Bounds on the magnetization of the Kondo–Heisenberg model on the chain at n = 1

Spin-½ electrons move on an infinite one-dimensional lattice. Each site i also has a localized spin ½, labelled i′. The bonds are j–(j+1). Each site has two bonds.

  H = Σ_bonds [−t T_ij + J′ S_i′·S_j′] + Σ_sites J_K S_i·S_i′,

with T_ij = Σ_σ (c†_iσ c_jσ + h.c.) and S_i the spin at i. Here t = 1, J′ = 1 and J_K = 3. There is n = 1 electron per site. Let m be twice the total Sᶻ per site, and e(m) the lowest energy per site at that m. How large can m be in a ground state, with and without a field term −b m?

Bounds are rounded outwards (lower ones down, upper ones up), and the lines' intercepts down; a tiny safety margin can shift even round values. Percentages come from the printed numbers, and the percentage of saturation is rounded up.

Lower bounds come from Anderson's argument. In a symmetry-averaged state equivalent terms have equal means, so one cell of H − 2bSᶻ has the same mean as any cluster operator h with the same total coefficient for each type of term. That mean is at least the lowest level of h over all particle numbers. The coefficients are optimized on the sites 0 1 2, and then on 0 1 2 3 4, there with T_ij and S_i·S_j allowed on further pairs, in 6 s a point. Upper bounds are from matrix-product states of bond dimension up to 56. The gap between the two is given relative to the energy 0.367 that the lowest trial state gains over uncorrelated sites, filled at random so as to minimize just the on-site terms. These have energy −2.250.

At m = 1/2, with sites numbered from 1 as listed, the coefficients on three sites, at b = 1.06, round to
  h = −(T_12 + T_23)/2 + 0.91(S_1·S_1′ + S_3·S_3′)/2 + 2.09 S_2·S_2′ + (S_1′·S_2′ + S_2′·S_3′)/2 − 0.52(Sᶻ_1 + Sᶻ_3)/2 − 1.6 Sᶻ_2 − 0.75(Sᶻ_1′ + Sᶻ_3′)/2 − 1.37 Sᶻ_2′.
With 0, 1, 2, … electrons the lowest levels are about −0.83, −2.35, −2.69, −2.814, −2.69, −2.35, −0.83. The proved minimum gives e ≥ −2.8141 + 1.06 × 0.5 ≥ −2.285. A separate certificate, not shown, has less rounded coefficients, and its own minimum over all particle numbers gives −2.283.

At m = 3/2, the coefficients on three sites, at b = 2.93, round to
  h = −(T_12 + T_23)/2 + 0.94(S_1·S_1′ + S_3·S_3′)/2 + 2.06 S_2·S_2′ + (S_1′·S_2′ + S_2′·S_3′)/2 − 2.48(Sᶻ_1 + Sᶻ_3)/2 − 3.38 Sᶻ_2 − 2.22(Sᶻ_1′ + Sᶻ_3′)/2 − 3.64 Sᶻ_2′.
The levels are about −2.68, −4.30, −4.80, −4.860, −4.80, −4.30, −2.68. The proved minimum gives e ≥ −4.8601 + 2.93 × 1.5 ≥ −0.466. A separate certificate with less rounded coefficients gives −0.464.

The table's other lower bounds, including all those on 5 sites, come from separate certificates that are not shown. Unless stated otherwise, what follows uses the better lower bound in each row. Full polarization is m = 2. Each certificate holds at every m, as a line of slope b below e(m).
m | lower bound, 3 sites | lower bound, 5 sites | upper bound | gap | the better bound's line
0 | −2.677 | −2.622 | −2.617 | 1.4% | −2.622
1/2 | −2.283 | −2.164 | −2.122 | 11% | −2.75 + 1.171m
2/3 | −2.100 | −1.956 | −1.913 | 12% | −2.838 + 1.323m
1 | −1.566 | −1.449 | −1.403 | 13% | −3.147 + 1.698m
4/3 | −0.952 | −0.793 | −0.746 | 13% | −3.869 + 2.307m
3/2 | −0.464 | −0.397 | −0.355 | 11% | −4.05 + 2.435m
The fully polarized state is a single product state, with e(2) = 1 exactly.

Without a field, no line may lie above a trial energy at the ground state's m. Here the state with m = 0 reaches −2.617, so m ≤ (−2.617 + 2.750)/1.171 ≤ 0.12. That is 6% of saturation at most. By convexity and spin reversal e(0) is the minimum, so full polarization costs at least 1.000 + 2.617 = 3.617 and at most 1.000 + 2.622 = 3.622 per site. To beat the state with m = 3/2, saturation needs b ≥ (1.000 + 0.355)/0.5 ≥ 2.710.

In a field, m minimizes e − bm. A line a + sm and a trial value Φ of e − bm then require a + (s − b)m ≤ Φ.
  At b = 0.5 the state with m = 0 reaches −2.617, so m ≤ (−2.617 + 2.750)/(1.171 − 0.5) ≤ 0.20.
  At b = 1 the state with m = 1/2 reaches −2.622, so m ≤ (−2.622 + 2.838)/(1.323 − 1) ≤ 0.67.
  At b = 1.5 the state with m = 2/3 reaches −2.913, so m ≥ (−2.913 + 2.750)/(1.171 − 1.5) ≥ 0.49 and m ≤ (−2.913 + 3.147)/(1.698 − 1.5) ≤ 1.19.
  At b = 1.9 the state with m = 1 reaches −3.303, so m ≥ (−3.303 + 2.838)/(1.323 − 1.9) ≥ 0.80 and m ≤ (−3.303 + 3.869)/(2.307 − 1.9) ≤ 1.40.

Convexity also brackets the field that holds a given m between chords:
  m = 1/2: b ≥ (−2.164 + 2.617)/0.5 ≥ 0.90 and b ≤ (−1.913 + 2.164)/(1/6) ≤ 1.51
  m = 2/3: b ≥ (−1.956 + 2.122)/(1/6) ≥ 0.99 and b ≤ (−1.403 + 1.956)/(1/3) ≤ 1.66
  m = 1: b ≥ (−1.449 + 1.913)/(1/3) ≥ 1.39 and b ≤ (−0.746 + 1.449)/(1/3) ≤ 2.11
  m = 4/3: b ≥ (−0.793 + 1.403)/(1/3) ≥ 1.83 and b ≤ (−0.355 + 0.793)/(1/6) ≤ 2.63
  m = 3/2: b ≥ (−0.397 + 0.746)/(1/6) ≥ 2.09 and b ≤ (1.000 + 0.397)/0.5 ≤ 2.80